Two-photon Rabi model with a Kerr term: can a converged truncation be trusted?

A doublet (σz = ±1, σ₊ = σ₋† = |↑⟩⟨↓|) couples to an untruncated oscillator a. In units of a's quantum,
H = a†a + 4σz + 0.0005a†²a² + 0.48(a² + a†²)(σ₊ + σ₋).
Among the states that H connects to |1,↓⟩ (one quantum), the lowest level seems to settle when a few are kept. Is that plateau the sector's ground energy?

Bounds are rounded outwards (lower ones down, upper ones up). Gaps and percentages come from the printed numbers, and the percentage for the plateau is rounded up.

a²σ₊ annihilates |1,↓⟩, and a†²σ₊ and a†²σ₋ alternately generate |1,↓⟩, |3,↑⟩, |5,↓⟩, |7,↑⟩, |9,↓⟩, …. In this chain d(n) = ⟨n|H|n⟩ and β(n) = ⟨n−1|H|n⟩², counting sites from 0.
|4j+1,↓⟩: d(2j) = (4j+1) − 4 + 0.0005(4j+1)(4j) = 0.008j² + 4.002j − 3, β(2j) = 0.2304(4j+1)(4j).
|4j+3,↑⟩: d(2j+1) = (4j+3) + 4 + 0.0005(4j+3)(4j+2) = 0.008j² + 4.01j + 7.003, β(2j+1) = 0.2304(4j+3)(4j+2).
Thus d = −3, 7.003, 1.01, 11.021, 5.036, 15.055, 9.078, 19.105, … and β = 0, 1.3824, 4.608, 9.6768, 16.5888, 25.344, 35.9424, 48.384, ….

Cut after sites 1, 2, 3, 4, 6 and 8, the chain gives the upper bounds −3.136340, −3.152771, −3.156437, −3.157211, −3.157462 and −3.157481.

Further along, a flat wave of alternating sign has about this energy:
n | (d(n) + d(n+1))/2 | β(n+1) | β(n+2) | mean d minus both √β
2 | 6.0155 | 9.6768 | 16.5888 | −1.17
4 | 10.0455 | 25.344 | 35.9424 | −0.984
10 | 22.2315 | 116.5824 | 138.24 | −0.323
20 | 42.8615 | 416.1024 | 456.192 | 1.10
40 | 85.3215 | 1568.1024 | 1645.056 | 5.16
100 | 222.3015 | 9447.7824 | 9635.328 | 26.9
200 | 482.6015 | 37326.1824 | 37698.048 | 95.2
400 | 1123.2015 | 148378.9824 | 149119.488 | 352

For any weight q > 0, a link can lower the energy by at most qψ(n)² + (β/q)ψ(n−1)², by a completed square. So H ≥ diag R, with R(n) = d(n) − q(n) − β(n+1)/q(n+1) and q(0) = 0. The weights q(2j) = 0.5(4j+1) and q(2j+1) = 0.64(4j+3) give, for n ≥ 1,
R(2j) = 0.008j² + 4.002j − 3 − 0.5(4j+1) − 0.36(4j+2) = 0.008j² + 0.562j − 4.22,
R(2j+1) = 0.008j² + 4.01j + 7.003 − 0.64(4j+3) − 0.4608(4j+4) = 0.008j² − 0.3932j + 3.2398.
So the lowest energy is E ≥ R(0) = −3.72.

Now keep up to 10 sites exact. Beyond site 9, R(n) ≥ R(51) = −1.5902 ≥ x = −3.1575, so there the pivots of H − x, eliminated inwards by p(n) = d(n) − x − β(n+1)/p(n+1), are at least q(n). From q(10) = 10.5, rounding down:
p(9): 26.3285 − 96.768/10.5 → 17.1125
p(8): 16.2935 − 78.7968/17.1125 → 11.68886
p(7): 22.2625 − 62.6688/11.68886 → 16.90108
p(6): 12.2355 − 48.384/16.90108 → 9.37272
p(5): 18.2125 − 35.9424/9.37272 → 14.37771
p(4): 8.1935 − 25.344/14.37771 → 6.43077
p(3): 14.1785 − 16.5888/6.43077 → 11.5989
p(2): 4.1675 − 9.6768/11.5989 → 3.33321
p(1): 10.1605 − 4.608/3.33321 → 8.77804
p(0): 0.1575 − 1.3824/8.77804 → 0.00001
All are positive, so E ≥ −3.1575. Each row below is a separate certificate, whose pivots keep more digits than the worked ones. With S = d(0) − E ≈ 0.157:
last site kept | lower (pivots) | upper (chain cut there) | gap/S | time
1 | −3.65 (tail) | −3.13 | 3.3 | 3 ms
2 | −3.175 | −3.152 | 0.15 | 3 ms
4 | −3.15810 | −3.15721 | 0.0057 | 4 ms
5 | −3.15754 | −3.15741 | 8.3e-4 | 4 ms
7 | −3.157489 | −3.157477 | 7.6e-5 | 4 ms
9 | −3.1574842 | −3.1574830 | 7.6e-6 | 4 ms
(tail): set by the least R further out.

So the plateau is the lowest level, to within 0.003% of S. The last trial state peaks on site 0, |1,↓⟩, with ⟨a†a⟩ ≈ 1.07 and ⟨σz⟩ ≈ −0.964 (uncertified). The first bound is short by 358% of S.